Making a bootstrap see the offset charge of a Cooper-pair box with Josephson energy −cos φ

An island has H = 4(n − g)² + V in units of e²/2C, with V = −cos φ and offset charge g = 0.1. The phase has period 2π, and n = −i d/dφ counts Cooper pairs, with no cut-off. Bound the ground energy E₀.

Bounds, including those on the charging energy, ε and the shift, are rounded outwards (lower ones down, upper ones up). Gaps and percentages come from the printed numbers.

The charging energy is 4n² − 0.8n + 0.04. With u = exp(iφ), n − g has the same commutators as n, so squares alone can't prove more than the ground energy at g = 0. But charges are integers, which makes P = n(n − 1) nonnegative.

Subtracting
  0.4n(n − 1)
leaves the charging energy 3.6n² − 0.4n + 0.04, which is at least 0.0288 for all real n. Its offset can only raise the energy, so E₀ ≥ 0.0288 + min ε, where ε is the local energy of any exp F under 3.6n² + V. Take
  F = 0.23 cos φ
  ∂F = −0.23 sin φ
  ε = −0.09522 − 0.172 cos φ + 0.09522 cos 2φ
A sum of squares proves ε ≥ −0.23, so E₀ ≥ −0.2012. With more harmonics,
  F = 0.27 cos φ − 0.01 cos 2φ
  ε = −0.13194 − 0.00856 cos φ − 0.01278 cos 2φ − 0.01944 cos 3φ + 0.00072 cos 4φ
Now ε ≥ −0.173, so E₀ ≥ −0.1442. On the charge states −1, 0, 1, 2,
  H = [4.84, −0.5, 0, 0; −0.5, 0.04, −0.5, 0; 0, −0.5, 3.24, −0.5; 0, 0, −0.5, 14.44],
and the vector (0.1, 1, 0.15, 0.01) gives E₀ ≤ −0.08595.

Level L imposes ⟨O†O⟩ ≥ 0 on products of up to L of V's exponentials, or up to L − 1 and one charge, and ⟨O†PO⟩ ≥ 0 on products of up to L − 1. The duals are checked exactly. The gap is the distance to the best upper bound, relative to the shift E₀(g) − E₀(0) ≈ 0.0353.

L | free moments | lower bound without P | with P | gap | seconds
1 | 5 | −0.212 | −0.200 | 3.2 | 0.02
2 | 11 | −0.1233 | −0.0886 | 0.061 | 0.02
3 | 17 | −0.121782 | −0.086463 | 6.8×10⁻⁴ | 0.03
4 | 23 | −0.12176570 | −0.08643908 | 6.8×10⁻⁶ | 0.04

A trial state with |n| ≤ 30 gives E₀ ≤ −0.08643884. At g = 0, the last bound without P and a similar trial state put E₀(0) in [−0.12176570, −0.12176554], so the shift lies in [0.03532646, 0.03532686]. At level 2 the heaviest term with P is about 0.76 O†PO, with O ≈ 1 − 0.1u⁻¹, rounded to tenths and without any smaller terms.

kept at level 3 (selected cases) | lower bound | part of the full gain
no P | −0.12179 | 0%
only ⟨P⟩ ≥ 0 | −0.10451 | 48.9%
⟨O†PO⟩ with up to one exponential | −0.08681 | 99.0%
everything | −0.08647 | 100%

The last optimum without P has ⟨n⟩ = g and ⟨n(n − 1)⟩ = −0.061, which no integer charge allows.

As the offset varies:

g | E₀, from level 3 and a trial state
0.2 | [0.017256, 0.017295]
0.3 | [0.179717, 0.179753]
0.4 | [0.3676967, 0.3677044]
0.5 | [0.4706526, 0.4706544]